Bounds on the pair-binding energy of a 12-site piece of the triangular lattice in the attractive Hubbard model

The sites, with one orbital each, lie on a triangular grid:

 1   2
   3   4   5   6
     7   8   9
  10  11
    12

The 21 nearest-neighbour bonds are 1–2–3–4–5–6, 7–8–9, 10–11–12, 1–3, 2–4, 3–7, 4–7, 4–8, 5–8, 5–9, 6–9, 7–10, 7–11, 8–11 and 10–12. The Hamiltonian is H = −t Σ hᵢⱼ + U Σ nᵢ↑nᵢ↓, where hᵢⱼ = Σσ (c†ᵢσ cⱼσ + h.c.) hops along a bond. Here t = 1 and U = −3, so energies are in units of t.

E(N) is the lowest energy of this finite lattice model with N electrons and any spin. We bound Δ = E(12) + E(10) − 2E(11).

Bounds are rounded outwards (lower ones down, upper ones up). Differences and percentages come from the printed numbers.

The one-electron levels are −3.9460, −2.3301 (twice), −0.7480, 0.2016 (twice), 1 (three times), 1.6940 and 2.1284 (twice), so 11 free electrons leave an open shell, with three in the two orbitals at 0.2016.

energy | N = 10 | N = 11 | N = 12 | second difference
free electrons | −18.3052 | −18.1036 | −17.9020 | 0.0000
least interaction energy | −15 | −15 | −18 | −3
best determinant found (upper bounds) | −25.380 | −26.254 | −27.927 | −0.799
Lanczos vector (upper bounds) | −26.574 | −27.284 | −28.976 | −0.982

The Lanczos vectors have spins 0, 1/2 and 0. To prove Δ < 0, a lower bound on E(11) must exceed the mean of its neighbours' upper bounds, −27.775. For each N we minimize ⟨H⟩ over moments for which ⟨A†B⟩ is a positive semidefinite matrix and ⟨A†(Σnᵢ − N)⟩ = 0, averaging over the three permutations of the sites that preserve H, and verify the dual solution in interval arithmetic. For N = 11 every multiplet has a member with total Sᶻ = ½, so that is fixed too. Rung 0 draws A and B from 1, cᵢσ, nᵢ, nᵢ↑nᵢ↓, cᵢ↑cᵢ↓ and the spins Sᵢ, and each later rung adds a family, all together with adjoints, spin-rotated images and i ↔ j.

rung | added | most moments | seconds | E(10) ≥ | E(11) ≥ | E(12) ≥ | Δ ≥ | Δ ≤
0 | – | 298 | 0.2 | −33.305 | −33.104 | −35.902 | −14.639 | 10.658
1 | nᵢ↓cᵢ↑ on the 12 sites | 430 | 0.3 | −27.710 | −28.656 | −30.192 | −3.334 | 1.762
2 | c†ⱼ↓cᵢ↑cᵢ↓ on the 21 bonds | 1470 | 3.5 | −27.574 | −28.427 | −29.933 | −2.939 | 1.304
3 | nᵢcⱼ↑ on the 21 bonds | 3248 | 23 | −26.997 | −27.909 | −29.366 | −1.795 | 0.268

No rung decides the sign of Δ, which the trial states put at −0.982. The last brackets on the three energies are 0.423, 0.625 and 0.390 wide, which makes that on Δ 2.063 wide, or 210% of the trial states' |Δ|.

Rung 2 gives these bounds when it is told less about the sector. With only the mean number fixed, it admits an equal mixture of 10 and 12 electrons, so no list of operators could prove Δ < 0.

rung 2 with | E(10) ≥ | E(11) ≥ | E(12) ≥ | Δ ≥ | Δ ≤
no condition on Sᶻ | −27.574 | −28.826 | −29.933 | −2.939 | 2.102
only ⟨Σnᵢ⟩ = N | −27.574 | −28.826 | −29.933 | −2.939 | 2.102

These are some of the last rung's uncertified moments, with the symmetry-averaged trial states' in brackets.

moment | N = 10 | N = 11 | N = 12
⟨n₁⟩ | 1.030 (1.069) | 1.190 (1.273) | 1.345 (1.451)
⟨n₂⟩ | 0.708 (0.682) | 0.752 (0.674) | 0.796 (0.713)
⟨n₃⟩ | 0.695 (0.669) | 0.733 (0.678) | 0.758 (0.675)
⟨n₄⟩ | 0.901 (0.913) | 0.992 (1.041) | 1.102 (1.161)
Σ⟨nᵢ↑nᵢ↓⟩ | 3.348 (3.271) | 3.745 (3.549) | 4.402 (4.285)

Around other electron numbers, rung 2 gives:

N | E(N) ≥ | E(N) ≤ | Δ ≥ | trial Δ | Δ ≤
7 | −22.254 | −21.825 | – | – | –
8 | −24.549 | −23.966 | −0.042 | 1.292 | 2.458
9 | −25.720 | −24.815 | −2.493 | −0.910 | 0.900
10 | −27.574 | −26.574 | −0.999 | 1.049 | 3.049
11 | −28.427 | −27.284 | −2.939 | −0.982 | 1.304
12 | −29.933 | −28.976 | −1.046 | 1.363 | 3.277
13 | −30.571 | −29.305 | −3.141 | −1.148 | 1.384
14 | −31.818 | −30.782 | −1.332 | 1.227 | 3.299
15 | −32.325 | −31.032 | – | – | –